Ground state of 17 particles with the Coulomb repulsion 1/r in a 2D harmonic trap

17 identical classical particles move in 2 dimensions, each with the energy U = ρ²/2 at distance ρ from the centre. Each of the 136 pairs adds v = 1/r, with r the straight-line distance. Enclose the lowest energy E₀ over all configurations.

Bounds are rounded outwards (lower ones down, upper ones up). Gaps come from the printed bounds, and shares of the gap are rounded so that they add up.

The tangent in r² at r = 2.58 gives v ≥ 0.58139 − 0.029115r² (rounded outwards). As Σ_pairs r² ≤ 17 Σρ², each particle is left with U − 0.494955ρ² ≥ 0, and E₀ ≥ 79.0. A regular 17-gon at ρ = 2 has the distances 0.735, 1.445, 2.106, 2.695, 3.192, 3.581, 3.847, 3.983. Unrounded, they give v = 1.3605, 0.69206, 0.47489, 0.37109, 0.31328, 0.27928, 0.25992, 0.25107, with U = 2, so E₀ ≤ 102.04.

The best of 600 numerical descents (2 mirror lines), with its particles grouped by ρ, and with distances and energies from the unrounded positions:
particles | ρ | azimuths φ (°) | nearest r | ΣU | Σv within
1 | 0 | – | 1.219 | 0 | 0
6 | 1.22 to 1.23 | 30 90 150 210 270 330 | 1.16 to 1.21 | 4.477 | 8.975
10 | 2.27 to 2.36 | 0 36 71 109 144 180 216 251 289 324 | 1.16 to 1.36 | 26.930 | 16.644
Pairs between rows add 4.912 (1 with 2), 4.311 (1 with 3), 27.971 (2 with 3). The total, verified and rounded up, gives E₀ ≤ 94.220.

Let K(x, x′) = Σ_m K_m(ρ, ρ′) cos m(φ − φ′). If each K_m is a positive semidefinite form in a few functions of ρ, then Σ_ij K, with i = j included, is a sum of squares. Subtracting it and sharing the one-body terms among the pairs gives E₀ ≥ 136 min [v − 2K(x, x′) + W(x) + W(x′)] with W = [U − K(x, x)]/16. With functions adapted to the trial configuration above, a semidefinite program picks K at sampled positions, and the minimum is then bounded rigorously on small cells, and far out by the growth of U. Its dual, the relaxed optimum, is a pair distribution that no configuration need have. The table gives its (uncertified) particle count and mean ρ in zones cut midway between the rows above. Gaps are relative to 17a|v′(a)| = 14.0, with a = 1.21 the median nearest distance.
functions for m = 0, 1, … | relaxed optimum | lower bound | gap | seconds
3 2 1 1 | 0.09 at 0.28, 7 at 1.21, 9.91 at 2.12 | 89.41 | 34% | 7.0
4 2 2 2 1 1 | 1.07 at 0.41, 3.07 at 0.86, 12.86 at 2.09 | 91.74 | 18% | 6.3
5 4 3 3 2 2 2 1 1 | 0.56 at 0.35, 5.41 at 1.08, 11.03 at 2.24 | 93.920 | 2.1% | 7.8
7 5 5 4 4 4 3 3 2 2 2 1 1 1 | 1 at 0.05, 5.66 at 1.2, 10.34 at 2.3 | 94.173 | 0.34% | 11
9 8 7 7 6 6 5 5 4 4 4 3 3 2 2 2 1 1 1 | 1 at ≈0, 5.64 at 1.2, 10.36 at 2.3 | 94.189 | 0.22% | 19

A harmonic costs nothing on a thin ring where its own sum vanishes. On the trial's largest row, the unrounded angles give Σ_ij cos m(φ − φ′) = 0, 0.0008, 0, 0.07, 0, 0.16, 0, 0.01, 0, 99.06, 0, 0.04, 0, 0.91 for m = 1 to 14. Of the best kernel's gap of 0.031 (with shares from unrounded values), 27% is the trial's Σ_ij K, led by m = 0 (10%), m = 6 (7%) and m = 4 (6%). Passing from sampled positions to whole cells loses 38%, and the rest is pairs above the minimum.

The number n of particles with ρ < 1.75 is 7 in the trial and 6.64 in the best kernel's relaxed optimum. Once n is fixed, pairs with two, one or no particles there can have separate minima. For n = 7 a new kernel gives 21 × 0.696196 + 70 × 0.692988 + 45 × 0.690439 ≥ 94.199. One more kernel is made for n = 0 to 6 together and one for n = 8 to 17 together (63 s in all), and each n takes the best bound from any kernel, the earlier ones included:
n | E, at least
0 to 4 | 94.355
5 | 94.290
6 | 94.219
7 | 94.199
8 | 94.271
9 | 94.349
10 to 17 | 94.425
Bounds above 94.220 rule out all but n = 6 and 7 for a ground state. In all, 94.199 ≤ E₀ ≤ 94.220, a gap of 0.15% against the tangent's 109%.